A Jastrow factor for the transverse-field Ising model on an infinite stub chain

Each site has a spin ½ with Pauli matrices X, Y, Z, and a string is a product of these. H is the sum of h over all shifts of the site numbers by multiples of 3. Enclose the ground-state energy per cell, e₀, for
  (a) h = 2Z₁Z₂ + Z₁Z₃ + 2Z₃Z₄ − 4X₁ − 2X₂ − 4X₃
  (b) h = −Z₁Z₂ − 2Z₁Z₃ − 2Z₃Z₄ − X₁ − X₂ − X₃
  (c) h = −2Z₁Z₂ + Z₁Z₃ + Z₃Z₄ − 5X₁ − 5X₂ − 2X₃

Bounds are rounded outwards (lower ones down, upper ones up). Percentages come from the rounded numbers as printed.

(a) Call a bond broken if its ZZ term is positive, and let ψ be the product of a factor x for each broken bond. No off-diagonal element of H is positive, so the least value of Hψ/ψ is a lower bound (Barta). Flipping a spin multiplies ψ by x for each of its bonds that breaks, and by 1/x for each that heals. Divide the size of each ZZ coupling into shares for its first and second site. Then Hψ/ψ is a sum over sites of a field term, the coefficient of X times those factors, and a bond term, the shares of the broken bonds minus those of the others. Each site can be minimized separately. Take
bond | x | shares of its two sites
1–2 | 3/4 | 3/2, 1/2
1–3 | 7/8 | 1/2, 1/2
3–4 | 3/4 | 1, 1
Each line names a site's bonds, up to shifts, and gives its field term plus its bond term for every pattern, in binary order with 1 for broken (00, 01, 10, 11 for two bonds):
  site 1 (3–4, 1–2, 1–3), x = (3/4, 3/4, 7/8), shares (1, 3/2, 1/2): −63/32 − 3, −18/7 − 2, −7/2, −32/7 + 1, −7/2 − 1, −32/7, −56/9 + 2, −512/63 + 3; least −323/63
  site 2 (1–2), x = (3/4), shares (1/2): −3/2 − 1/2, −8/3 + 1/2; least −13/6
  site 3 (1–3, 3–4), x = (7/8, 3/4), shares (1/2, 1): −21/8 − 3/2, −14/3 + 1/2, −24/7 − 1/2, −128/21 + 3/2; least −193/42
So e₀ ≥ −323/63 − 13/6 − 193/42 = −107/9 ≥ −11.8889.

For an upper bound, take the state (unnormalized, with Z = 1 on ↑), repeated every three sites:
  4|↑↑↑⟩ + 5|↑↑↓⟩ + 7|↑↓↑⟩ + 5|↑↓↓⟩ + 5|↓↑↑⟩ + 7|↓↑↓⟩ + 5|↓↓↑⟩ + 4|↓↓↓⟩ on sites 3, 4 and 5, with ⟨X₃⟩ = ⟨X₅⟩ = 22/23, ⟨Z₃⟩ = ⟨Z₄⟩ = 0, ⟨X₄⟩ = 106/115, ⟨Z₃Z₄⟩ = ⟨Z₄Z₅⟩ = −33/115
A term's mean is the product of its parts' means in the blocks. This gives ⟨h⟩ = 2·(−33/115) + 2·(−33/115) − 4·(106/115) − 2·(22/23) − 4·(22/23) = −1216/115 ≤ −10.5739.

Hence −11.8889 ≤ e₀ ≤ −10.5739, a gap of 12% of the trial energy's depth below the spectrum's mean (at 0). A ring of 12 sites gives −10.656 (uncertified).

(b) Take
bond | x | shares of its two sites
1–2 | 1/2 | 1/4, 3/4
1–3 | 3/5 | 5/4, 3/4
3–4 | 3/5 | 3/4, 5/4
The site terms are
  site 1 (3–4, 1–2, 1–3), x = (3/5, 1/2, 3/5), shares (5/4, 1/4, 5/4): −9/50 − 11/4, −1/2 − 1/4, −18/25 − 9/4, −2 + 1/4, −1/2 − 1/4, −25/18 + 9/4, −2 + 1/4, −50/9 + 11/4; least −297/100
  site 2 (1–2), x = (1/2), shares (3/4): −1/2 − 3/4, −2 + 3/4; least −5/4
  site 3 (1–3, 3–4), x = (3/5, 3/5), shares (3/4, 3/4): −9/25 − 3/2, −1, −1, −25/9 + 3/2; least −93/50
So e₀ ≥ −297/100 − 5/4 − 93/50 = −6.08.

For an upper bound, take these blocks side by side, repeated every three sites:
  7|↑⟩ + |↓⟩ on site 1, with ⟨X₁⟩ = 7/25, ⟨Z₁⟩ = 24/25
  2|↑⟩ + |↓⟩ on site 2, with ⟨X₂⟩ = 4/5, ⟨Z₂⟩ = 3/5
  7|↑⟩ + |↓⟩ on site 3, with ⟨X₃⟩ = 7/25, ⟨Z₃⟩ = 24/25
This gives ⟨h⟩ = −(24/25)·(3/5) − 2·(24/25)·(24/25) − 2·(24/25)·(24/25) − 7/25 − 4/5 − 7/25 = −5.6224.

Hence −6.08 ≤ e₀ ≤ −5.6224, a gap of 8.1% of the trial energy's depth below the spectrum's mean (at 0). A ring of 12 sites gives −5.651.

(c) Take
bond | x | shares of its two sites
1–2 | 4/5 | 1, 1
1–3 | 7/8 | 3/4, 1/4
3–4 | 7/8 | 1/4, 3/4
The site terms are
  site 1 (3–4, 1–2, 1–3), x = (7/8, 4/5, 7/8), shares (3/4, 1, 3/4): −49/16 − 5/2, −4 − 1, −1225/256 − 1/2, −25/4 + 1, −4 − 1, −256/49 + 1/2, −25/4 + 1, −400/49 + 5/2; least −555/98
  site 2 (1–2), x = (4/5), shares (1): −4 − 1, −25/4 + 1; least −21/4
  site 3 (1–3, 3–4), x = (7/8, 7/8), shares (1/4, 1/4): −49/32 − 1/2, −2, −2, −128/49 + 1/2; least −207/98
So e₀ ≥ −555/98 − 21/4 − 207/98 = −2553/196 ≥ −13.0256.

For an upper bound, take the state, repeated every three sites:
  5|↑↑↑⟩ + 6|↑↑↓⟩ + 4|↑↓↑⟩ + 5|↑↓↓⟩ + 5|↓↑↑⟩ + 4|↓↑↓⟩ + 6|↓↓↑⟩ + 5|↓↓↓⟩ on sites 1, 2 and 3, with ⟨X₁⟩ = 49/51, ⟨Z₁⟩ = ⟨Z₃⟩ = 0, ⟨X₂⟩ = ⟨X₃⟩ = 50/51, ⟨Z₁Z₂⟩ = 10/51, ⟨Z₁Z₃⟩ = −10/51
This gives ⟨h⟩ = −2·(10/51) − 10/51 − 5·(49/51) − 5·(50/51) − 2·(50/51) = −625/51 ≤ −12.2549.

Hence −13.0256 ≤ e₀ ≤ −12.2549, a gap of 6.3% of the trial energy's depth below the spectrum's mean (at 0). A ring of 12 sites gives −12.347.